Ground-state phase diagram of the hard-core lattice gas on the Kekulé-distorted honeycomb lattice

The infinite Kekulé-distorted honeycomb lattice has sites (0,−2), (2,−2), (−2,0), (2,0), (−2,2), (0,2), repeated with periods (7,0) and (0,7), with metric R² = x² + xy + y². Each site has an occupation n = 0 or 1, and H = Σ V nᵢnⱼ − Σ μ nᵢ, counting each pair once, with couplings labelled by symmetry class. No two particles may form a pair of class 1 or 2.

class | R² | example | pairs per site
1 | 4 | (2,0) to (0,2) | 1
2 | 9 | (2,0) to (5,0) | 1/2
3 | 12 | (−2,0) to (0,2) | 1
4 | 16 | (−2,0) to (2,0) | 1/2
5 | 19 | (5,0) to (0,2) | 2

Bound the ground-state energy per site, E₀, for all real V₃, V₄, V₅ and μ.

With spatial averages θ = ⟨n⟩ and P = ⟨nᵢnⱼ⟩, the energy per site is E = −μθ + V₃P₃ + (1/2)V₄P₄ + 2V₅P₅. An inequality that holds in every state of a small cluster can be averaged over all the cluster's symmetry images. That makes it a linear constraint on these moments in any configuration, periodic or not. Below, a, b, c, … are the values on a cluster's sites, in order, and brackets give the classes of their pairs.

On the right triangle a (−2,0), b (2,0), c (0,2) [bc excluded; ac in class 3; ab in 4], the integer N = b+c−a has ⟨N⟩ = θ and ⟨N²⟩ = 3θ − 2P₃ − 2P₄, so N(N−1) ≥ 0 gives L₁ = θ − P₃ − P₄ ≥ 0.
On the triangle a (2,−2), b (5,0), c (0,2) [ac in 3; ab, bc in 5], (a−b+c)(a−b+c−1) ≥ 0 gives L₂ = θ + P₃ − 2P₅ ≥ 0.
On (2,0), (5,0), (0,2) [ab, ac excluded; bc in 5], (a+b+c−1)(a+b+c−2) ≥ 0 gives L₃ = 1 − 3θ + P₅ ≥ 0.
On a (2,−2), b (2,0), c (5,0), d (0,2) [ab, bc, bd excluded; ad in 3; ac, cd in 5], N = a+b+c+d has ⟨N⟩ = 4θ and ⟨N²⟩ = 4θ + 2P₃ + 4P₅, so (N−1)(N−2) ≥ 0 gives L₄ = 1 − 4θ + P₃ + 2P₅ ≥ 0.
On a (−2,0), b (2,0), c (−2,2), d (0,2) [ac, bd, cd excluded; ad, bc in 3; ab in 4], N = a+b+c+d has ⟨N⟩ = 4θ and ⟨N²⟩ = 4θ + 4P₃ + 2P₄, so (N−1)(N−2) ≥ 0 gives L₅ = 1 − 4θ + 2P₃ + P₄ ≥ 0.
On the regular hexagon a (0,−2), b (2,−2), c (−2,0), d (2,0), e (−2,2), f (0,2) [ab, ac, bd, ce, df, ef excluded; ad, ae, bc, bf, cf, de in 3; af, be, cd in 4], N = a+b+c+d+e+f has ⟨N⟩ = 6θ and ⟨N²⟩ = 6θ + 12P₃ + 6P₄, so (N−1)(N−2) ≥ 0 gives L₆ = 1 − 6θ + 6P₃ + 3P₄ ≥ 0.
On a (2,−2), b (2,0), c (5,0), d (−2,2), e (0,2), f (5,2), g (0,5), k (2,5), add these lines, whose means follow the arrows:
  −(c + f + g + k) − 3(a + d) − 4(b + e) → −18θ
  3(ae + bd) → 6P₃
  3ad → 3P₄
  3(ac + dg) + bf + bg + ce + ck + ek + fg → 12P₅
  bk + ef − 2cg → 0, in a further class 6, with R² = 25
Over 52 allowed states the least sum is −4, so L₇ = 4 − 18θ + 6P₃ + 3P₄ + 12P₅ ≥ 0.
On a (0,−2), b (2,−2), c (−2,0), d (2,0), e (5,0), f (−2,2), g (0,2), k (5,2), l (−5,5), m (0,5), o (2,5), add:
  −(b + c + k + m + o) − 2(e + f + g + l) − 3d → −16θ
  df → P₃
  −ag → −P₄
  be + cl + dk + eg + fm + gl → 6P₅
  lm − em → 0, in class 6
  lo − fk → 0, in a further class 9, with R² = 49
Over 194 allowed states the least sum is −5, so L₈ = 5 − 16θ + P₃ − P₄ + 6P₅ ≥ 0.
On a (0,−2), b (2,−2), c (7,−2), d (9,−2), e (−2,0), f (2,0), g (5,0), k (9,0), l (−2,2), m (0,2), o (5,2), p (7,2), r (0,5), s (2,5), t (−2,7), u (2,7), v (−2,9), w (0,9), add:
  −3(b + c + l + p + t + u) − 8(f + g + m + o + r + s) → −66θ
  bm + co + fl + gp + ru + st − (af + dg + em + ko + rv + sw) → 0, in class 3
  −(am + do + ef + gk + rw + sv) → −6P₄
  2(bg + cf + fo + fr + gm + gs + lr + ms + mt + or + ou + ps) → 24P₅
  2(bc + lt + pu) − 2(fs + gr + mo) → 0, in class 6
  ac + bd + et + ku + lv + pw − (bs + cr + fu + gt + lo + mp) → 0, in class 9
Over 4,482 allowed states the least sum is −22, so L₉ = 11 − 33θ − 3P₄ + 12P₅ ≥ 0.

These, with the obvious P₃ ≥ 0, P₄ ≥ 0 and P₅ ≥ 0, enclose a polytope with 16 vertices. As E is linear, its least value at a vertex bounds E₀ from below.

vertex | k with Lₖ = 0 | θ | P₃ | P₄ | P₅ | E
I | 1, 2, 3, 5 | 1/2 | 1/2 | 0 | 1/2 | (V₃ + 2V₅ − μ)/2
II | 6 | 1/6 | 0 | 0 | 0 | −μ/6
III | 1, 2 | 0 | 0 | 0 | 0 | 0
IV | 2, 5, 6 | 1/3 | 1/6 | 0 | 1/4 | (V₃ + 3V₅ − 2μ)/6
V | 4, 5, 6, 7 | 1/3 | 1/6 | 0 | 1/12 | (V₃ + V₅ − 2μ)/6
VI | 1, 2, 4, 5, 6 | 1/3 | 0 | 1/3 | 1/6 | (V₄ + 2V₅ − 2μ)/6
VII | 6, 7 | 1/4 | 1/12 | 0 | 0 | (V₃ − 3μ)/12
VIII | 2, 6 | 1/6 | 0 | 0 | 1/12 | (V₅ − μ)/6
IX | 1, 3, 4, 7, 8, 9 | 1/3 | 1/3 | 0 | 0 | (V₃ − μ)/3
X | 3, 4, 5, 8 | 3/8 | 1/4 | 0 | 1/8 | (2V₃ + 2V₅ − 3μ)/8
XI | 1, 4, 5, 8 | 3/8 | 1/8 | 1/4 | 3/16 | (V₃ + V₄ + 3V₅ − 3μ)/8
XII | 1, 4 | 1/4 | 0 | 1/4 | 0 | (V₄ − 2μ)/8
XIII | 4, 6, 7 | 1/4 | 0 | 1/6 | 0 | (V₄ − 3μ)/12
XIV | 3, 5, 8, 9 | 2/5 | 4/15 | 1/15 | 1/5 | (8V₃ + V₄ + 12V₅ − 12μ)/30
XV | 1, 5, 8, 9 | 2/5 | 1/5 | 1/5 | 7/30 | (6V₃ + 3V₄ + 14V₅ − 12μ)/30
XVI | 1, 3, 5, 9 | 4/9 | 1/3 | 1/9 | 1/3 | (6V₃ + V₄ + 12V₅ − 8μ)/18

Periodic structures realize these:
I: particles only where x − y ≡ 2, 3 mod 7 (6-site cell).
II: particles only where 2x + y ≡ 4 mod 7 (6-site cell).
III: the empty lattice.
IV: particles only where 2x − y ≡ 1, 2, 4, 11 mod 14 (12-site cell).
V: particles only where 2x − y ≡ 2, 3, 4, 13 mod 14 (12-site cell).
VI: particles only where 2x − y ≡ 1, 2, 12, 13 mod 14 (12-site cell).
VII: particles only where 2x + y ≡ 3, 12 mod 14 (12-site cell).
VIII: particles only where 2x − y ≡ 1, 2 mod 14 (12-site cell).
IX: particles only where x − y ≡ 2, 12, 17, 18 mod 21 (18-site cell).
X: particles only at (−2,−5), (2,−2), (7,−2), (−2,0), (0,2), (5,2), (7,5), (−5,7), (2,7), with periods (14,0), (0,14) (24-site cell).
XI: particles only at (−2,−5), (7,−5), (0,−2), (−5,0), (5,0), (0,2), (−5,5), (2,5), (5,7), with periods (14,0), (0,14) (24-site cell).
XII: particles only at (−5,−2), (0,−2), (0,2), (5,2), (−5,7), (5,7), with periods (14,0), (0,14) (24-site cell).
XIII: particles only where 4x − y ≡ 1, 2, 4, 24, 26, 27 mod 28 (24-site cell).
XIV: particles only where x − y ≡ 2, 3, 11, 12, 19, 24, 25, 30 mod 35 (30-site cell).
XV: particles only where 3x + 2y ≡ 1, 2, 10, 12, 13, 15, 20, 23, 24, 25, 32, 33 mod 35 (30-site cell).

No structure was found for XVI, so the bounds do not meet everywhere. At μ = 78, V₃ = 2, V₄ = −12, V₅ = 13, for example, XVI and XV give −26 ≤ E₀ ≤ −389/15, a gap of 0.26% of the range of the realized vertices' energies, −389/15 to 0. A realized vertex is a ground state wherever no adjacent vertex (in brackets) is lower, for example:
XIII: μ ≥ V₄ (II), 2V₃ + 2V₅ ≥ V₄ + μ (V), V₄ + 4V₅ ≥ μ (VI), V₃ ≥ V₄ (VII), 4V₃ ≥ V₄ + μ (IX), V₄ ≥ 0 (XII).
XIV: 2V₃ + 2μ ≥ V₄ + 12V₅ (IX), 3μ ≥ 2V₃ + 4V₄ + 18V₅ (X), V₄ + V₅ ≥ V₃ (XV), 3V₃ + V₄ + 12V₅ ≥ 2μ (XVI).
XV: 4V₃ + 2μ ≥ 3V₄ + 14V₅ (IX), 3V₄ + 3μ ≥ 9V₃ + 11V₅ (XI), V₃ ≥ V₄ + V₅ (XIV), 6V₃ + 9V₅ ≥ 2V₄ + 2μ (XVI).

The last table starts from the box in which each moment has its own range, and admits the Lₖ by cluster size. It counts the region's vertices and those that a structure realizes. The searches whose results were kept took 0.6 s.

inequalities | vertices | realized | relative volume
none | 16 | 1 | 1060
up to 3 sites | 7 | 3 | 1.90
up to 4 sites | 9 | 6 | 1.11
up to 6 sites | 13 | 11 | 1.01
up to 8 sites | 13 | 12 | 1.004
up to 11 sites | 14 | 13 | 1.001
up to 18 sites | 16 | 15 | 1.000